Anisotropic two-mode Rabi model with a Stark term: bounds on ⟨a†a⟩

A doublet (σz = ±1, σ₊ = σ₋† = |↑⟩⟨↓|) couples to untruncated oscillators a and b. In units of a's quantum,
H = a†a + 1.25b†b + 1.5σz + 0.5σz a†a + 0.2(abσ₊ + a†b†σ₋) + 0.1(a†b†σ₊ + abσ₋).
Enclose ⟨a†a⟩ in the lowest of the states that H connects to |0,0,↑⟩ (no quanta in a, none in b).

Bounds are rounded outwards (lower ones down, upper ones up), and pivots are rounded down. Widths come from the printed numbers.

abσ₋ annihilates |0,0,↑⟩, and a†b†σ₋ and a†b†σ₊ alternately generate |0,0,↑⟩, |1,1,↓⟩, |2,2,↑⟩, |3,3,↓⟩, |4,4,↑⟩, …. In this chain d(n) = ⟨n|H|n⟩ and β(n) = ⟨n−1|H|n⟩², counting sites from 0.
|2j,2j,↑⟩: d(2j) = 2j + 1.25(2j) + 1.5 + 0.5(2j) = 5.5j + 1.5, β(2j) = 0.01(2j)².
|2j+1,2j+1,↓⟩: d(2j+1) = (2j+1) + 1.25(2j+1) − 1.5 − 0.5(2j+1) = 3.5j + 0.25, β(2j+1) = 0.04(2j+1)².
Thus d = 1.5, 0.25, 7, 3.75, 12.5, 7.25, 18, 10.75, … and β = 0, 0.04, 0.04, 0.36, 0.16, 1, 0.36, 1.96, ….

The lowest state is a trial state for H + εa†a, whose lowest level therefore obeys E(ε) ≤ E(0) + ε⟨a†a⟩. So E(0) is needed from above, and E(±ε) from below. The state ψ = (16, −100, 3, −1) has Σψ² = 10266 and Σdψ² = 384 + 2500 + 63 + 3.75 = 2950.75, and the links subtract 2(1600√0.04 + 300√0.04 + 3√0.36) ≥ 763.6, so ⟨H⟩ ≤ (2950.75 − 763.6)/10266 ≤ 0.2131. Its own value of a†a, (10000 + 18 + 3)/10266 ≈ 0.976, is no bound.

For ε = 0.05, d(2j) = 5.6j + 1.5 and d(2j+1) = 3.6j + 0.3. For any weight q > 0, a link can lower the energy by at most qψ(n)² + (β/q)ψ(n−1)², by a completed square. So H ≥ diag R, with R(n) = d(n) − q(n) − β(n+1)/q(n+1) and q(0) = 0. The weights q(2j) = 2j and q(2j+1) = 2j+1 give
R(2j) = 5.6j + 1.5 − 2j − 0.04(2j+1) = 3.52j + 1.46,
R(2j+1) = 3.6j + 0.3 − (2j+1) − 0.01(2j+2) = 1.58j − 0.72.
Beyond site 3, R(n) ≥ R(5) = 2.44 ≥ x = 0.2616, so there the pivots of H − x, eliminated inwards by p(n) = d(n) − x − β(n+1)/p(n+1), are at least q(n). From q(4) = 4, rounding down:
p(3): 3.6384 − 0.16/4 → 3.5984
p(2): 6.8384 − 0.36/3.5984 → 6.7383
p(1): 0.0384 − 0.04/6.7383 → 0.0324
p(0): 1.2384 − 0.04/0.0324 → 0.0038
All are positive, so E(0.05) ≥ 0.2616.

For ε = −0.05, d(2j) = 5.4j + 1.5 and d(2j+1) = 3.4j + 0.2. The same q gives R(2j) = 3.32j + 1.46 and R(2j+1) = 1.38j − 0.82. Beyond site 3, R(n) ≥ R(5) = 1.94 ≥ x = 0.1639, and from q(4) = 4:
p(3): 3.4361 − 0.16/4 → 3.3961
p(2): 6.7361 − 0.36/3.3961 → 6.63
p(1): 0.0361 − 0.04/6.63 → 0.03
p(0): 1.3361 − 0.04/0.03 → 0.0027
So E(−0.05) ≥ 0.1639.

Hence ⟨a†a⟩ ≥ (0.2616 − 0.2131)/0.05 = 0.97 and ⟨a†a⟩ ≤ (0.2131 − 0.1639)/0.05 = 0.984. With more digits in the energies, and ⟨a†a⟩ ≈ 0.977 as the scale:
last site kept | ε | lower | upper | width/⟨a†a⟩
1 | ±0.1 | 0.77 | 1.18 | 0.42
1 | ±0.01 | −0.98 | 2.94 | 4.0
1 | ±0.001 | −18.6 | 20.6 | 40
3 | ±0.1 | 0.9754 | 0.9791 | 0.0038
3 | ±0.01 | 0.97708 | 0.97765 | 5.8e-4
3 | ±0.001 | 0.9763 | 0.9785 | 0.0023
5 | ±0.1 | 0.9754 | 0.9791 | 0.0038
5 | ±0.01 | 0.97718 | 0.97755 | 3.8e-4
5 | ±0.001 | 0.977349 | 0.977386 | 3.8e-5

The curvature −E″(0) ≈ 0.035 adds about 0.035|ε| to the width at small ε, while errors in the energies are divided by |ε|. From the row with last site 5 and ε = ±0.001, 0.977349 ≤ ⟨a†a⟩ ≤ 0.977386.